Exactly solvable pieces for the mixed-spin (3/2, 1/2) Heisenberg model on a 2/5-depleted body-centred cubic lattice, J = (1, 1)

Spins 3/2 (A sites) and 1/2 (B sites) sit on an infinite body-centred cubic lattice with 2/5 of its sites removed. Its 3D cell has three sites (A1, A2, B), and A2(0,−1,0) is A2 shifted by (0,−1,0) cells. Each cell's five bonds form two symmetry classes:
class 1, J₁ = 1: A1–A2, A1–A2(0,−1,0), A1–A2(−1,−1,0) (making sheets)
class 2, J₂ = 1: A1–B(0,0,1), A2–B (making three-site paths)
H = Σ J Sᵢ·Sⱼ counts each bond once, with ħ = 1. Bound the ground-state energy per site, e.

Decimal bounds are rounded outwards (lower ones down, upper ones up). Gaps and percentages come from the printed numbers.

Let cₖ be the mean of ⟨S·S⟩ over class k. The classes have 1 and 2/3 bonds per site, so e = c₁ + (2/3)c₂. An operator inequality on a small piece, averaged over its symmetry copies, constrains c₁ and c₂ in any state. Minimizing e under such constraints gives a lower bound. A piece's sites are numbered as listed, and a sum of spins shares its letter with its quantum number.

Single bonds allow −15/4 ≤ c₁ ≤ 9/4 for spins 3/2 and 3/2 and −5/4 ≤ c₂ ≤ 3/4 for spins 1/2 and 3/2, so e ≥ −55/12, with the optimum c = (−15/4, −5/4).

Stars.
(a) On the two-arm star {B, A2, A1(0,0,−1)}, K = S₂+S₃ and T = S₁+K give S₁·K = (1/2)T(T+1) − (1/2)K(K+1) − 3/8, with minimum −2 at (K, T) = (3, 5/2) (next −3/2 at (2, 3/2), then −1 at (1, 1/2)). Its two bonds of class 2 give 2c₂ ≥ −2, which the last optimum's −5/2 violates.
(b) On the four-arm star {A1, B(0,0,1), A2, A2(0,−1,0), A2(−1,−1,0)}, K = S₂+S₃+S₄+S₅ and T = S₁+K give S₁·K = (1/2)T(T+1) − (1/2)K(K+1) − 15/8, with minimum −9 at (K, T) = (5, 7/2) (next −15/2 at (4, 5/2), then −6 at (3, 3/2)). Its bonds 1–3, 1–4, 1–5 (class 1) and 1–2 (class 2) give 3c₁ + c₂ ≥ −9, which the last optimum's −25/2 violates.
By (a) and (b), e = (1/6)(2c₂) + (1/3)(3c₁ + c₂) ≥ −1/3 − 3 = −10/3, now at c = (−8/3, −1).

Trial states give upper bounds.
Put A2 down and A1 and B up, reversing with each step along the third axis. Then 3 of 3 and 2 of 2 bonds are antiparallel, so c = (−9/4, −3/4) and e ≤ −11/4 = −2.75.
On each antiparallel bond, with i up and j down, now apply exp(−2iθ SˣᵢSʸⱼ), and write s = sin θ, u = cos θ. These gates commute, and a partner of spin S shortens a site's mean spin by u^(2S). Summing 2S over a site's partners gives m = 10 (A1, A2) and 6 (B). With g = uᵐ⁻¹, a gated bond's ⟨S·S⟩ is multiplied by gᵢgⱼ + s(gᵢ + gⱼ):
  c₁ = −(9/4)u¹⁸ − (9/2)su⁹
  c₂ = −(3/4)u¹⁴ − (3/4)su⁵ − (3/4)su⁹
At s = 0.11, c ≈ (−2.48512, −0.84686) and e ≤ −3.0496.

Each row keeps the pieces above it, except in the last column. Gaps run from the exact fractions above to the −3.0496 of the gated state, relative to its magnitude.
pieces added | inequalities kept for these pieces (the strongest for each left side) | e ≥ | gap | e ≥ from these and single bonds
single bonds | 4 | −4.5834 | 50% | −4.5834
stars | 5 | −3.3334 | 9.3% | −3.3334
Of the inequalities kept in all rows together, three aren't printed above, as no bound in the table needs them.

So −3.3334 ≤ e ≤ −3.0496. The gated state leaves slack 0.3063 in (a) and 0.6978 in (b). Multiplied by 1/6 and 1/3, that is 18% and 82% of the gap of 0.2838. With e ≤ −3.0496, the inequalities above force −2.951 ≤ c₁ ≤ −2.382; −1.000 ≤ c₂ ≤ −0.148. Separable pairs have c₁ ≥ −9/4, so there are entangled bonds in class 1.

Varying J₂ alone also uses:
  3c₁ ≥ −33/4, from equal weights on the three-arm star {A1, A2, A2(0,−1,0), A2(−1,−1,0)}
The bound is then a broken line:
J₂ | optimal c | e ≥
0 to 1/2 | (−11/4, −3/4) | −11/4 − (1/2)J₂
1/2 to 2 | (−8/3, −1) | −8/3 − (2/3)J₂